CH₃ torsion in methanesulfonyl fluoride: the A–E splitting

The CH₃ group of methanesulfonyl fluoride (SMILES CS(=O)(=O)F) turns about its C–S bond. In cm⁻¹, on 2π-periodic functions,

H = −5.27 d²/dφ² + V, V = 975(1 − cos 3φ)/2 − 4(1 − cos 6φ)/2.

V was fitted to MP2/def2-TZVP energies along a relaxed scan, and F = 5.27 comes from the reduced moment of inertia; the rounded numbers define H.

H mixes the waves exp(imφ) only within a class of m modulo 3. Let E_A and E_E be the lowest levels for m ≡ 0 and m ≡ 1, and bound δ = E_E − E_A. All claims are about this model, not about experiment.

Bounds, including derived ones, are rounded outwards (lower ones down, upper ones up). Widths, ratios and the difference of two Ritz values come from the printed numbers.

With c = cos 3φ, V = 483.5 − 487.5c + 4c² ≥ 0. The positive function exp(bc) has local energy Hψ/ψ = V + 47.43(bc − b²(1 − c²)). At b = 2.12 that is 270.3306 − 386.9484c + 217.1694c², least at c = 0.891, so by Barta's inequality both levels are at least 97.96.

In plane waves the diagonal is 5.27m² + 485.5, and m is coupled to m ± 3 by −243.75 and to m ± 6 by 1. For E_E keep the 5 waves m = −5, −2, 1, 4, 7, whose diagonal entries are 617.25, 506.58, 490.77, 569.82, 743.73. The lowest eigenvector of this block is about (0.270, 0.561, 0.636, 0.426, 0.164), and gives E_E ≤ 113.5.

Since V ≥ 0 and E_E ≤ 113.5, on the omitted waves H − E_E is at least the diagonal matrix 5.27m² − 113.5, which is 223.78 at m = −8, 413.5 at m = 10, 524.17 at m = −11 and 777.13 at m = 13, and larger beyond. Eliminating them (a Schur complement) therefore takes at most Σₘ H_am H_mb/(5.27m² − 113.5) from the block, as a matrix in a and b. The corners lose 243.75²/223.78 + 1²/524.17 = 265.50 at m = −5 and 243.75²/413.5 + 1²/777.13 = 143.69 at m = 7; the off-diagonal entries beside them lose −1.09 and −0.589, and the diagonal loses 0.00447 at m = −2 and 0.00242 at m = 4. With 72.9 subtracted from its diagonal, the lowered block has the positive pivots 278.8, 222.5, 152.7, 111.4, 3.4. So E_E ≥ 72.9.

Keeping more waves of least |m| in each class gives (fewer than 3 do not bound δ, and are left out):

waves | E_A | E_E | δ | width/final δ | time
3 | [−1842, 165] | ≤ 168.2 | no bound | – | 6 ms
5 | [88.1, 111.8] | [72.9, 113.5] | [−39, 26] | 2300000 | 20 ms
7 | [103.2, 104.3] | [102.9, 104.6] | [−1.4, 1.4] | 98000 | 30 ms
9 | [103.712, 103.742] | [103.703, 103.759] | [−0.039, 0.047] | 3000 | 40 ms
11 | [103.72157, 103.72206] | [103.7214, 103.7226] | [−0.0007, 0.0011] | 63 | 60 ms
13 | [103.7216850, 103.7216896] | [103.721712, 103.721724] | [2.2×10⁻⁵, 3.9×10⁻⁵] | 0.59 | 100 ms
15 | [103.721685859, 103.721685886] | [103.721714444, 103.721714521] | [2.855×10⁻⁵, 2.867×10⁻⁵] | 0.0042 | 100 ms
17 | [103.72168586337, 103.72168586347] | [103.72171445580, 103.72171445613] | [2.859233×10⁻⁵, 2.859276×10⁻⁵] | 1.5×10⁻⁵ | 100 ms

With 3 waves the omitted floor, 131.75 at |m| = 5, is not above the rounded upper bound 168.2, so E_E has no Schur bound. Barta's bound misses E_A by 5.8, or 200000 times δ, and the Schur bound overtakes it with 7 waves. The two levels' brackets separate with 13 waves. The difference of two Ritz values is no bound: with 11 waves it is 0.00054. For methanesulfonyl fluoride the splitting is 857.17 to 857.19 kHz, 5.43×10⁻⁶ of the free rotor's value 5.27 cm⁻¹.

Changing one thing at a time:

change | waves | E_A | δ | lower end/2.859233×10⁻⁵
CD₃ (F = 2.71) | 23 | [74.985, 74.986] | [1.956×10⁻⁸, 1.957×10⁻⁸] | 0.000684
CT₃ (F = 1.87) | 27 | [62.502, 62.503] | [1.050×10⁻¹⁰, 1.051×10⁻¹⁰] | 3.67×10⁻⁶
cos 6φ term dropped | 17 | [104.46, 104.47] | [2.76949×10⁻⁵, 2.76956×10⁻⁵] | 0.969
coefficient 975 lowered to 830 | 17 | [95.345, 95.346] | [0.0001027, 0.0001028] | 3.59
coefficient 975 raised to 1100 | 19 | [110.44, 110.45] | [1.015×10⁻⁵, 1.016×10⁻⁵] | 0.355

Without the term in cos 6φ H is Mathieu's operator with q = 975/47.43 ≈ 20.5566. The deep-well formula 284.58·√(2/π)·q^(3/4)·exp(−4√q) gives 2.915×10⁻⁵, which is 1.05 times the certified 2.76949×10⁻⁵.

Gaps and ratios use the printed bounds unless stated. Intermediate decimals and uncertified values are each rounded from full precision. The final splitting is the row with 17 waves.